Order of two Bloch levels at X in a face-centred cubic lattice with space group F4̄3m

A particle in the infinite continuum has H = −∇² + V, with

V = −3 C₁ − 0.6 C₂ − 0.8 C₃
C₁ = sin x sin y sin z
C₂ = cos 2x + cos 2y + cos 2z
C₃ = cos 3x cos y cos z + cyclic

Lengths are in units of a/2π and energies of (2πħ/a)²/2m, for a cube of side a. Reciprocal vectors G = (h, j, l) have integer entries that are all even or all odd, and |G|² = h² + j² + l².

At Bloch vector k = (1, 0, 0), sector A is even under (x, y, z) → (x, −z, −y) and (−x, −y, z). Sector B is even under (x, −z, −y), and odd under (−x, −y, z). Bound their lowest levels, E_A and E_B, and Δ = E_B − E_A. “+ cyclic” adds the two images, under x → y → z → x, of all the terms before it in its sum.

Bounds are rounded outwards (lower ones down, upper ones up). Percentages and bounds on Δ come from the printed numbers.

Term by term V ≥ −(3×1 + 0.6×3 + 0.8×3) = −7.2, and subdividing the cell proves V ≥ v = −4.21.

Sector A has symmetrized waves of kinetic energy 1, 2, 5, …, of which 18 are needed.

function | kinetic energy t | mean square
f₁ = cos x | 1 | 1/2
f₂ = cos x cos 2y + cos x cos 2z | 5 | 1/2
f₃ = cos 2x cos y cos z | 6 | 1/8
f₄ = sin 2x sin y sin z | 6 | 1/8
f₅ = cos 3x | 9 | 1/2
f₆ = cos x cos 2y cos 2z | 9 | 1/8
f₇ = sin x sin 2y sin 2z | 9 | 1/8
f₈ = cos 3y cos z + cos y cos 3z | 10 | 1/2
f₉ = cos 3x cos 2y + cos 3x cos 2z | 13 | 1/2
f₁₀ = cos 2x cos 3y cos z + cos 2x cos y cos 3z | 14 | 1/4
f₁₁ = sin 2x sin 3y sin z + sin 2x sin y sin 3z | 14 | 1/4
f₁₂ = cos 3x cos 2y cos 2z | 17 | 1/8
f₁₃ = sin 3x sin 2y sin 2z | 17 | 1/8
f₁₄ = cos 4x cos y cos z | 18 | 1/8
f₁₅ = sin 4x sin y sin z | 18 | 1/8
f₁₆ = sin x sin 4y sin 2z + sin x sin 2y sin 4z | 21 | 1/4
f₁₇ = sin 3x sin 4y sin 2z + sin 3x sin 2y sin 4z | 29 | 1/4
f₁₈ = sin 5x sin 2y sin 2z | 33 | 1/8

C₁f₁ = (1/2) f₄
C₂f₁ = (1/2) f₁ + f₂ + (1/2) f₅
C₃f₁ = (1/2) f₃ + (1/2) f₈ + (1/2) f₁₀ + (1/2) f₁₄
Vf₁ = −0.3 f₁ − 0.6 f₂ − 0.4 f₃ − 1.5 f₄ − 0.3 f₅ − 0.4 f₈ − 0.4 f₁₀ − 0.4 f₁₄
C₁f₄ = (1/8) f₁ − (1/8) f₂ − (1/8) f₅ + (1/8) f₆ + (1/8) f₉ − (1/8) f₁₂
C₂f₄ = −f₄ + (1/2) f₁₁ + (1/2) f₁₅
C₃f₄ = −(3/8) f₇ − (1/4) f₁₃ + (1/8) f₁₆ + (1/8) f₁₇ + (1/8) f₁₈
Vf₄ = −0.375 f₁ + 0.375 f₂ + 0.6 f₄ + 0.375 f₅ − 0.375 f₆ + 0.3 f₇ − 0.375 f₉ − 0.3 f₁₁ + 0.375 f₁₂ + 0.2 f₁₃ − 0.3 f₁₅ − 0.1 f₁₆ − 0.1 f₁₇ − 0.1 f₁₈

So f₁ has energy θ = 1 − 0.3 = 0.7, and squared couplings (after normalization) w₂ = 0.6² = 0.36, w₃ = 0.4²/4 = 0.04, w₄ = 1.5²/4 = 0.5625, w₅ = 0.3² = 0.09, w₈ = 0.4² = 0.16, w₁₀ = 0.4²/2 = 0.08 and w₁₄ = 0.4²/4 = 0.04. Orthogonal to f₁ and f₄, H ≥ t + v ≥ 2 − 4.21 = −2.21. So E = −2.22 is a lower bound if the Schur complement of H − E on f₁ and f₄ is nonnegative. Each other function lowers that by at most the product of its couplings over t + v − E, which leaves 1/2 × [[a, b], [b, c]], with
a = 2.92 − 0.36/3.01 − 0.04/4.01 − 0.09/7.01 − 0.16/8.01 − 0.08/12.01 − 0.04/16.01 ≥ 2.748
c = 2.205 − 0.140625/3.01 − (1269/6400)/7.01 − 0.140625/11.01 − 0.045/12.01 − (289/6400)/15.01 − 0.0225/16.01 − 0.005/19.01 − 0.005/27.01 − 0.0025/31.01 ≥ 2.108
|b| = |−0.375 + 0.225/3.01 + 0.1125/7.01| ≤ 0.285
As a > 0 and ac ≥ b², E_A ≥ −2.22. From above, f₁ + u f₄ has energy (0.7 − 0.75 u + 1.65 u²)/(1 + 0.25 u²), and u = 0.25 gives E_A ≤ 0.61.

Sector B starts at t = 1, 2, 5, …, of which 13 are needed.

function | t | mean square
g₁ = sin x | 1 | 1/2
g₂ = sin y sin z | 2 | 1/4
g₃ = sin x cos 2y + sin x cos 2z | 5 | 1/2
g₄ = cos 2x sin y sin z | 6 | 1/8
g₅ = sin 2x cos y cos z | 6 | 1/8
g₆ = sin 3x | 9 | 1/2
g₇ = cos x sin 2y sin 2z | 9 | 1/8
g₈ = sin x cos 2y cos 2z | 9 | 1/8
g₉ = sin 3y sin z + sin y sin 3z | 10 | 1/2
g₁₀ = sin 2x cos 3y cos z + sin 2x cos y cos 3z | 14 | 1/4
g₁₁ = cos 3x sin 2y sin 2z | 17 | 1/8
g₁₂ = sin 4x cos y cos z | 18 | 1/8
g₁₃ = cos x sin 4y sin 2z + cos x sin 2y sin 4z | 21 | 1/4

C₁g₁ = (1/2) g₂ − (1/2) g₄
C₂g₁ = −(1/2) g₁ + g₃ + (1/2) g₆
C₃g₁ = −(1/2) g₅ + (1/2) g₁₀ + (1/2) g₁₂
Vg₁ = 0.3 g₁ − 1.5 g₂ − 0.6 g₃ + 1.5 g₄ + 0.4 g₅ − 0.3 g₆ − 0.4 g₁₀ − 0.4 g₁₂
C₁g₂ = (1/4) g₁ − (1/4) g₃ + (1/4) g₈
C₂g₂ = −g₂ + g₄ + (1/2) g₉
C₃g₂ = −(1/2) g₇ + (1/4) g₁₁ + (1/4) g₁₃
Vg₂ = −0.75 g₁ + 0.6 g₂ + 0.75 g₃ − 0.6 g₄ + 0.4 g₇ − 0.75 g₈ − 0.3 g₉ − 0.2 g₁₁ − 0.2 g₁₃

Here θ = 1 + 0.3 = 1.3, and w₂ = 1.5²/2 = 1.125, w₃ = 0.6² = 0.36, w₄ = 1.5²/4 = 0.5625, w₅ = 0.4²/4 = 0.04, w₆ = 0.3² = 0.09, w₁₀ = 0.4²/2 = 0.08 and w₁₂ = 0.4²/4 = 0.04. Keeping g₁ and g₂, with E = 0.18 below 5 − 4.21:
a = 1.12 − 0.36/0.61 − 0.6025/1.61 − 0.09/4.61 − 0.08/9.61 − 0.04/13.61 ≥ 0.124
c = 1.21 − 0.5625/0.61 − 0.09/1.61 − 0.180625/4.61 − 0.09/5.61 − 0.01/12.61 − 0.02/16.61 ≥ 0.174
|b| = |−0.75 + 0.45/0.61 + 0.225/1.61| ≤ 0.128
As a > 0 and ac ≥ b², E_B ≥ 0.18. From above, g₁ + u g₂ has energy (1.3 − 1.5 u + 1.3 u²)/(1 + 0.5 u²), and u = 0.79 gives E_B ≤ 0.71.

So far −0.43 ≤ Δ ≤ 2.93, which leaves the order open. Now let P project on a sector's n functions of least kinetic energy, listed above or not. Ritz's upper bound ignores the rest. Schur's lower bound keeps the couplings to them, but lowers V to −4.21 among them. Aronszajn's lowers W = V + 4.21 ≥ 0 to WP(PWP)⁻¹PW, and also bounds the second level, which Temple's inequality needs.

sector | n | Ritz (upper) | Schur | Aronszajn | Temple | (upper − best lower)/splitting | time
A | 1 | 0.70 | −2.22 | −2.22 | no bound | 1788% | 4 ms
A | 3 | 0.61 | 0.20 | 0.25 | −1.79 | 220% | 4 ms
A | 8 | 0.518 | 0.450 | 0.454 | −0.129 | 39% | 4 ms
A | 18 | 0.4744 | 0.4733 | 0.4733 | 0.4471 | 0.67% | 6 ms
A | 40 | 0.473513 | 0.473492 | 0.473492 | 0.472532 | 0.013% | 8 ms
A | 88 | 0.47349412 | 0.47349408 | 0.47349408 | 0.47349166 | 2.4×10⁻⁵% | 21 ms
B | 1 | 1.30 | −2.53 | −2.28 | no bound | 2192% | 5 ms
B | 3 | 0.71 | 0.45 | 0.48 | 0.19 | 141% | 5 ms
B | 8 | 0.649 | 0.631 | 0.631 | 0.573 | 11% | 6 ms
B | 18 | 0.63726 | 0.63674 | 0.63675 | 0.63287 | 0.31% | 6 ms
B | 40 | 0.6368514 | 0.6368452 | 0.6368453 | 0.6367394 | 0.0037% | 10 ms
B | 88 | 0.63684582 | 0.63684581 | 0.63684581 | 0.63684575 | 6.1×10⁻⁶% | 22 ms

Hence 0.16335169 ≤ Δ ≤ 0.16335174, and A is lower. Among all the levels at this k (uncertified), E_A is band 1 and E_B is band 2.

First-order perturbation theory gives Δ = 0.6. Second order gives 0.7 − 0.36/4 − 0.6025/5 − 0.09/8 − 0.16/9 − 0.08/13 − 0.04/17 ≈ 0.452 for A, which is provably too low, by about 13% of |Δ|. For B it gives 1.3 − 1.125/1 − 0.36/4 − 0.6025/5 − 0.09/8 − 0.08/13 − 0.04/17 ≈ −0.055, which is provably too low, by about 424% of |Δ|.

Against E_B ≈ 0.63685, at n = 8 the Ritz value, 0.64831, is 0.01146 too high and the Schur bound, 0.63113, is 0.00572 too low. The omitted part of the state has mean kinetic energy 13 and mean potential −0.5 (uncertified), where the bound assumes −4.21. Giving every omitted function the least of their kinetic energies, 10, makes the Schur bound 0.61998, which multiplies its error by 2.9. Using the floor −7.2 instead makes the Schur bound 0.61682, which multiplies its error by 3.5.